Bose–Hubbard model on the two-sublattice square lattice at filling 3/4

Each site of the infinite two-sublattice square lattice (A and B sites alternate as on a chessboard) holds any number of bosons, n = b†b. An A site (1/2 of all) has 4 neighbours, and a B site has 4 neighbours.
H = −Σ_⟨ij⟩ K_ij + Σ u_i, with K_ij = b_i†b_j + h.c. and u = 8n(n − 1), to which B sites add 10n.
Bound e, the lowest energy per site at mean density ⟨n⟩ = 3/4.

Bounds and percentage ranges are rounded outwards (lower ends down, upper ends up). Gaps and other percentages come from the printed numbers.

Anderson's bound writes H as a sum of overlapping cluster Hamiltonians h, each at least its lowest level. A chemical potential handles the density: replacing u by v = u − 7.2n shifts e by −5.4. Each h conserves N = Σ n, so small N can be diagonalized (levels at or near the minimum are rounded down, to certified floors). For the tail of large N, h is bounded by a sum of one-site floors, since ±K_ij ≤ n_i + n_j.
A bond, from A to B, has h = −K₁₂ + ¼v₁ + ¼v₂. On |0, 2⟩, |1, 1⟩, |2, 0⟩ it is [5.4, −√2, 0; −√2, −1.1, −√2; 0, −√2, 0.4]. For N = 0…2 the lowest levels are 0, −2.1508, −2.149. For whole n the floor is 2n² − 4.8n ≥ 2n − 5.6 on A and 2n² − 2.3n ≥ 2n − 2.3 on B, so h ≥ 2N − 7.9, which is at least −1.9 from N = 3 on. So e ≥ 5.4 + 2 × (−2.1508) ≥ 1.098.

For the star of bonds around an A site, let h be u − 7.44n at the centre, plus the mean of u − 7.44n − 4K over its 4 neighbours. For N = 0…6 the lowest levels are 0, −7.908, −8.4055, −8.4064, −7.946, −6.928, −4.297. For whole n the floor is 8n² − 19.44n ≥ 4n − 15.44 on the centre and 2n² − 2.36n ≥ 4n − 4.72 on each of 4 tips, so h ≥ 4N − 34.32, which is at least −6.32 from N = 7 on. The stars add up to H with u replaced by u − 7.44n, so e ≥ 5.58 + 1/2 × (−8.4064) ≥ 1.376.

Trial states bound e from above. The best Gutzwiller product of one-site states that was found has probabilities P(0), P(1), … ≈ 0.045, 0.838, 0.115, 0.002, <0.001, … with |⟨b⟩| = 0.66 on A, and 0.587, 0.401, 0.012, <0.001, … with |⟨b⟩| = 0.59 on B. From its unrounded amplitudes, on-site energy 3.199 and hopping −1.547 give e ≤ 1.652. Products of clusters of 2 sites, holding 1/4 of the bonds, give 1.627. Those of 4 sites, holding 1/2 of the bonds, give 1.598.

In the table, a cluster's bonds first have equal weights within a class, each with its share of its ends. Then each u, n and bond gets its own weight. The chemical potential is optimized for every entry. Sectors up to the listed N are certified one by one, on symmetric states, which hold the lowest level by Perron–Frobenius. A double star is a bond and every bond that touches it. 'With all neighbours' adds every adjacent site, and all bonds among them. An asterisk means that the tail's floor is reached, so a higher N could do better. Gaps from the reweighted bounds to 1.598 are relative to T = 1.60, the size of the hopping energy in the cluster product.
clusters | sites | N ≤ | states in the largest sector | e ≥ (equal) | e ≥ (reweighted) | gap | seconds
bonds | 2 | 24 | 25 | 1.099 | 1.099 | 31% | 0.08
4-rings | 4 | 7 | 40 | 1.227 | 1.227 | 23% | 0.05
stars | 5, 5 | 10 | 94 | 1.344 | 1.376 | 14% | 0.4
two 4-rings on one bond | 6 | 10 | 1547 | 1.367 | 1.379 | 14% | 0.6
double stars | 8 | 15 | 12298 | 1.379 | 1.411 | 12% | 5
bonds with all neighbours | 8 | 15 | 87780 | 1.389 | 1.403* | 12% | 110

Once averaged over the lattice's symmetries, a state has the same ⟨n⟩, ⟨u⟩ and ⟨K⟩ throughout each class, and reweighting exploits that. The optimum of the equally weighted double stars has these uncertified averages:
part | averages | its best share of the class's u or K
α: 1 B site of degree 4 | ⟨n⟩ = 0.44, ⟨u⟩ = 4.62 | 0.53
β: 1 A site of degree 4 | ⟨n⟩ = 1.06, ⟨u⟩ = 1.86 | 0.87
γ: 3 B sites of degree 1 | ⟨n⟩ = 0.44, ⟨u⟩ = 4.50 | 0.47
δ: 3 A sites of degree 1 | ⟨n⟩ = 1.06, ⟨u⟩ = 1.71 | 0.13
1 bond α–β | ⟨K⟩ = 0.79 | 0.29
3 bonds β–γ | ⟨K⟩ = 0.92 | 0.53
3 bonds α–δ | ⟨K⟩ = 0.92 | 0.18
After reweighting, ⟨u⟩ = 4.56 on B sites, ⟨u⟩ = 1.84 on A sites and ⟨K⟩ = 0.89 on bonds. Leaving the weights of n, of u or of the bonds unoptimized gives 1.396, 1.390 or 1.383. With all weights free, also making equivalent sites agree on every P(n) up to n = 4 adds nothing visible. At the reweighted optimum (1.411) the 8-site cluster has N = 6. Thus 1.411 ≤ e ≤ 1.598, and the Gutzwiller bound is too high by 3.3% to 16% of T.

With the hopping scaled by s, using reweighted two 4-rings on one bond:
s | e ≥ | Gutzwiller e ≤ | its largest |⟨b⟩|
1/4 | 2.408 | 2.446 | 0.51
1/2 | 2.162 | 2.278 | 0.54
3/4 | 1.807 | 2.005 | 0.57
5/4 | 0.896 | 1.236 | 0.73
3/2 | 0.372 | 0.766 | 0.79
2 | −0.771 | −0.299 | 0.85
As e is concave in s, the true hopping energy at s = 1 is at least (−0.771 − 1.598)/1 = −2.369 and at most (1.598 − 2.162)/0.5 = −1.128.